The best order of 7 unequal inverse-square repellers in a linear harmonic trap

7 classical particles move on the x axis: 5 of kind A (charge q = 1, trap energy 0.5x²) and 2 of kind B (charge q = 4, trap energy 2x² − 2x). A pair at distance r adds qq′/r². Find the order in the ground state, and enclose its energy E₀.

Bounds, including the cost of other orders, are rounded outwards (lower ones down, upper ones up), and the closest rival's energy down and its slack up. Percentages come from the printed bounds.

In a fixed order each pair energy is convex in x′ − x, so it lies above its tangent at trial positions, a constant force 2qq′/r³. The particles then decouple. With G the net force on one from the others and the linear term, minimizing kx²/2 − Gx, where k = q, gives E ≥ E_trial − Σ (kx − G)²/(2k) for that whole order. Take AAAABBA at −3.31, −2.39, −1.59, −0.83, 0.3, 1.9, 3.3. For each later particle, a row gives the distance, the pair energy and the force on that particle.
A₁ | 0.92, 1.18147, 2.5684 | 1.72, 0.33802, 0.393 | 2.48, 0.16259, 0.1311 | 3.61, 0.30693, 0.17 | 5.21, 0.14736, 0.0566 | 6.61, 0.02289, 0.0069
A₂ | 0.8, 1.5625, 3.9063 | 1.56, 0.41091, 0.5268 | 2.69, 0.55278, 0.411 | 4.29, 0.21734, 0.1013 | 5.69, 0.03089, 0.0109
A₃ | 0.76, 1.7313, 4.5561 | 1.89, 1.11979, 1.185 | 3.49, 0.3284, 0.1882 | 4.89, 0.04182, 0.0171
A₄ | 1.13, 3.13259, 5.5444 | 2.73, 0.5367, 0.3932 | 4.13, 0.05863, 0.0284
B₅ | 1.6, 6.25, 7.8125 | 3, 0.44444, 0.2963
B₆ | 1.4, 2.04082, 2.9155
particle | G | kx | slack
A₁ | −3.326 | −3.31 | 0.00013
A₂ | −2.3879 | −2.39 | 2.2×10⁻⁶
A₃ | −1.6471 | −1.59 | 0.0016
A₄ | −0.752 | −0.83 | 0.0030
B₅ | 1.2016 | 1.2 | 3.2×10⁻⁷
B₆ | 7.6363 | 7.6 | 0.00016
A₇ | 3.2751 | 3.3 | 0.00031
The rows' pair energies sum to 2.15926 + 2.77442 + 3.22131 + 3.72792 + 6.69444 + 2.04082, and the trap adds 18.38760. The minimum for AAAABBA is therefore in [39.0005, 39.0058].

trial for AAAABBA | lower | upper | gap/E₀
equal spacing 1.1 from −3.7, matched to the equilibrium | −46 | 45 | 233%
equilibrium rounded to 0.1 | 38.11 | 39.03 | 2.4%
equilibrium rounded to 0.01 | 39.0005 | 39.0058 | 0.014%
equilibrium rounded to 0.001 | 39.00545 | 39.00560 | 0.00038%

The closest rival, AAAAABB, taken at −3.44, −2.53, −1.75, −1.02, −0.29, 0.8, 2.46, has the unbalanced forces 0.023, −0.07, 0.005, 0.225, −0.246, 0.113, −0.059, so it can't go below its energy less its slack, 39.346 − 0.061 = 39.285. Certifying all 21 orders at their equilibria, in interval arithmetic, took 0.03 s. The table has the lowest 14 and the highest two.
rank | order | spacings | E, at least
1 | AAAABBA | 0.92, 0.80, 0.76, 1.13, 1.60, 1.40 | 39.00559
2 | AAAAABB | 0.91, 0.78, 0.73, 0.72, 1.09, 1.66 | 39.345
3 | AAAABAB | 0.92, 0.80, 0.76, 1.12, 1.10, 1.18 | 39.661
4 | AAABABA | 0.94, 0.83, 1.18, 1.09, 1.13, 1.39 | 39.821
5 | AAABBAA | 0.94, 0.83, 1.19, 1.57, 1.20, 0.93 | 39.891
6 | AAABAAB | 0.93, 0.82, 1.16, 1.05, 0.72, 1.13 | 40.88
7 | AABABAA | 0.97, 1.28, 1.09, 1.11, 1.19, 0.93 | 41.26
8 | AABAABA | 0.97, 1.27, 1.04, 0.71, 1.09, 1.38 | 41.60
9 | AABBAAA | 0.98, 1.29, 1.56, 1.10, 0.79, 0.90 | 41.92
10 | AABAAAB | 0.96, 1.26, 1.02, 0.68, 0.70, 1.12 | 42.84
11 | ABAABAA | 1.47, 1.05, 0.70, 1.07, 1.18, 0.92 | 43.70
12 | ABABAAA | 1.48, 1.09, 1.09, 1.09, 0.78, 0.90 | 43.94
13 | ABAAABA | 1.46, 1.03, 0.68, 0.69, 1.07, 1.37 | 44.22
14 | ABBAAAA | 1.50, 1.56, 1.04, 0.72, 0.76, 0.88 | 45.12
20 | BAAAAAB | 1.03, 0.66, 0.65, 0.65, 0.68, 1.09 | 49.13
21 | BBAAAAA | 1.59, 1.00, 0.68, 0.69, 0.75, 0.87 | 49.59
The first equilibrium's energy is at most 39.00560. So 39.00559 ≤ E₀ ≤ 39.00560, and the ground state is AAAABBA. Any other order costs at least 0.33 more, about 0.85% of E₀.